Exactly solvable pieces for the SU(6) Heisenberg model on the triangle-decorated Union Jack lattice, J = (1, 1, 1, 1, 1)

SU(6) spins, each with six colours, sit on the infinite Union Jack lattice with an extra site joined to both ends of every bond. Its 2D cell has eight sites (A, B, C1, C2, D1 to D4), and A(1,0) is A shifted by (1,0) cells. Each cell's 18 bonds form five symmetry classes:
class 1, J₁ = 1: A–A(1,0), A–A(0,1) (original bonds, making a connected net)
class 2, J₂ = 1: A–C1, A–C1(−1,0), A–C2, A–C2(0,1) (making a connected net)
class 3, J₃ = 1: A–B, A–B(−1,0), A–B(0,1), A–B(−1,1) (original bonds, making a connected net)
class 4, J₄ = 1: A–D1, A–D2, A–D3, A–D4(−1,0) (making four-arm stars)
class 5, J₅ = 1: B–D1, B–D2(0,−1), B–D3(1,−1), B–D4 (making four-arm stars)
H = Σ J Pᵢⱼ counts each bond once, and Pᵢⱼ swaps two sites' colours. Bound the ground-state energy per site, e.

Decimal bounds are rounded outwards (lower ones down, upper ones up). Gaps and percentages come from the printed numbers.

Let pₖ be the mean of ⟨P⟩ over class k. The classes have 1/4, 1/2, 1/2, 1/2 and 1/2 bonds per site, so e = (1/4)p₁ + (1/2)p₂ + (1/2)p₃ + (1/2)p₄ + (1/2)p₅. An operator inequality on a small piece, averaged over its symmetry copies, constrains p₁, p₂, p₃, p₄ and p₅ in any state. Minimizing e under such constraints gives a lower bound. A piece's sites are numbered as listed. The sum C of all swaps within a set equals Σ (column − row) over the boxes of its Young diagram, which has at most six rows, and subsets' diagrams combine by the Littlewood–Richardson rule. Diagrams are given by row lengths, in the order of the C terms.

Single bonds allow −1 ≤ p₁, p₂, p₃, p₄, p₅ ≤ 1, so e ≥ −9/4, with the optimum p = (−1, −1, −1, −1, −1).

Stars.
(a) On the twelve-arm star {A, B, C1, C2, D1, D2, D3, B(−1,0), B(0,1), C1(−1,0), C2(0,1), D4(−1,0), B(−1,1)}, P₁₂+P₁₃+P₁₄+P₁₅+P₁₆+P₁₇+P₁₈+P₁₉+P₁,₁₀+P₁,₁₁+P₁,₁₂+P₁,₁₃ = C(1…13) − C(2…13) has minimum −5, at [3,3,2³,1] [3,3,2³] (C = −17, −12), [3³,2,1,1] [3³,2,1] (C = −14, −9), [4,2⁴,1] [4,2⁴] (C = −15, −10) and others, and next −4. Its four class-2, four class-3 and four class-4 bonds give 4p₂ + 4p₃ + 4p₄ ≥ −5, which the last optimum's −12 violates.
(b) On the 16-arm star {A, B, C1, C2, D1, D2, D3, A(1,0), A(−1,0), A(0,1), A(0,−1), B(−1,0), B(0,1), C1(−1,0), C2(0,1), D4(−1,0), B(−1,1)}, the sum of the 16 swaps = C(1…17) − C(2…17) has minimum −5, at [4,3⁴,1] [4,3⁴] (C = −17, −12), [4,4,3,3,2,1] [4,4,3,3,2] (C = −13, −8), [4³,2,2,1] [4³,2,2] (C = −11, −6) and others, and next −4. Its four class-1, four class-2, four class-3 and four class-4 bonds give 4p₁ + 4p₂ + 4p₃ + 4p₄ ≥ −5, which the last optimum's −16 violates.
By p₅ ≥ −1, (a) and (b), e = (1/2)p₅ + (1/16)(4p₂ + 4p₃ + 4p₄) + (1/16)(4p₁ + 4p₂ + 4p₃ + 4p₄) ≥ −1/2 − 5/16 − 5/16 = −9/8, now at p = (0, −1/4, 0, −1, −1).

Simplices gain nothing, as p = (0, −1/4, 0, −1, −1) still satisfies all 3 inequalities kept for these pieces, which aren't listed here.

Complete multipartite pieces gain nothing, as p = (0, −1/4, 0, −1, −1) still satisfies all 8 inequalities kept for these pieces, which aren't listed here.

Pieces with weighted inner bonds gain nothing, as p = (0, −3/4, 0, −1/2, −1) has the same energy and satisfies the earlier ones and all 69 inequalities kept for these pieces, which aren't listed here.

Trial states give upper bounds.
A group of n sites, antisymmetrized in n colours, has P = −1 inside. Between groups of n and m sites with s colours in common, ⟨P⟩ = s/(nm).
Colour {A, D2, A(0,1), B(0,1), C2(0,1), D1(0,1)} with 1,2,3,4,5,6, {B, D1, D4, D2(0,−1), D3(1,−1)} with 1,2,3,4,5, {C1} with 1, {C2} with 1, {D3} with 1, {C1(0,1)} with 1 and {D4(0,1)} with 1, and repeat by (1,0) and (0,2). Then p₁ = (−1 + 3 × 1/6)/4 = −1/8, p₂ = (2 × (−1) + 6 × 1/6)/8 = −1/8, p₃ = (2 × (−1) + 6 × 1/6)/8 = −1/8, p₄ = (2 × (−1) + 6 × 1/6)/8 = −1/8 and p₅ = (6 × (−1) + 2 × 1/6)/8 = −17/24, so e ≤ −55/96 < −0.5729.
Random colours have e = 3/8, and the trial state gains 91/96 on that.

Each row keeps the pieces above it, except in the last column. Gaps run from the exact fractions above to the −55/96 of the trial state, relative to that gain.
pieces added | inequalities kept for these pieces (the strongest for each left side) | e ≥ | gap | e ≥ from these and single bonds
single bonds | 10 | −2.2500 | 177% | −2.2500
stars | 22 | −1.1250 | 58% | −1.1250
simplices | 3 | −1.1250 | 58% | −2.2500
complete multipartite pieces | 8 | −1.1250 | 58% | −2.2500
pieces with weighted inner bonds | 69 | −1.1250 | 58% | −2.2500
Of the inequalities kept in all rows together, 100 aren't printed above, as no bound in the table needs them.

So −1.1250 ≤ e ≤ −0.5729. The trial state leaves slack 7/24 in p₅ ≥ −1, 7/2 in (a) and 3 in (b). Multiplied by 1/2, 1/16 and 1/16, that is 26%, 40% and 34% of the gap of 53/96. With e ≤ −55/96, the inequalities above force p₅ ≤ 0.105.

Varying J₄ alone also uses:
  4p₃ + 4p₄ ≥ −5, from equal weights on the eight-arm star {A, B, D1, D2, D3, B(−1,0), B(0,1), D4(−1,0), B(−1,1)}
  4p₃ + 4p₅ ≥ −5, from equal weights on the eight-arm star {B, A, D1, D4, A(1,0), A(0,−1), D2(0,−1), A(1,−1), D3(1,−1)}
  4p₁ + 4p₂ + 4p₃ ≥ −5, from equal weights on the twelve-arm star {A, B, C1, C2, A(1,0), A(−1,0), A(0,1), A(0,−1), B(−1,0), B(0,1), C1(−1,0), C2(0,1), B(−1,1)}
  −p₁ + 4p₂ ≥ −3, from weights 2 (1–2, 1–3) and −1 (2–3) on the triangle {C1, A, A(1,0)}
  −p₃ + 2p₄ + 2p₅ ≥ −3, from weights 2 (1–2, 1–3) and −1 (2–3) on the triangle {D1, A, B}
The bound is then a broken line:
J₄ | optimal p | e ≥
0 to 3/5 | (−1/5, −4/5, −1/4, 0, −1) | −43/40
3/5 to 1 | (0, −3/4, −1/4, −1/4, −1) | −1 − (1/8)J₄
1 to 5/3 | (0, −3/8, −1/4, −5/8, −1) | −13/16 − (5/16)J₄
5/3 to 2 | (0, 0, −2/5, −17/20, −17/20) | −5/8 − (17/40)J₄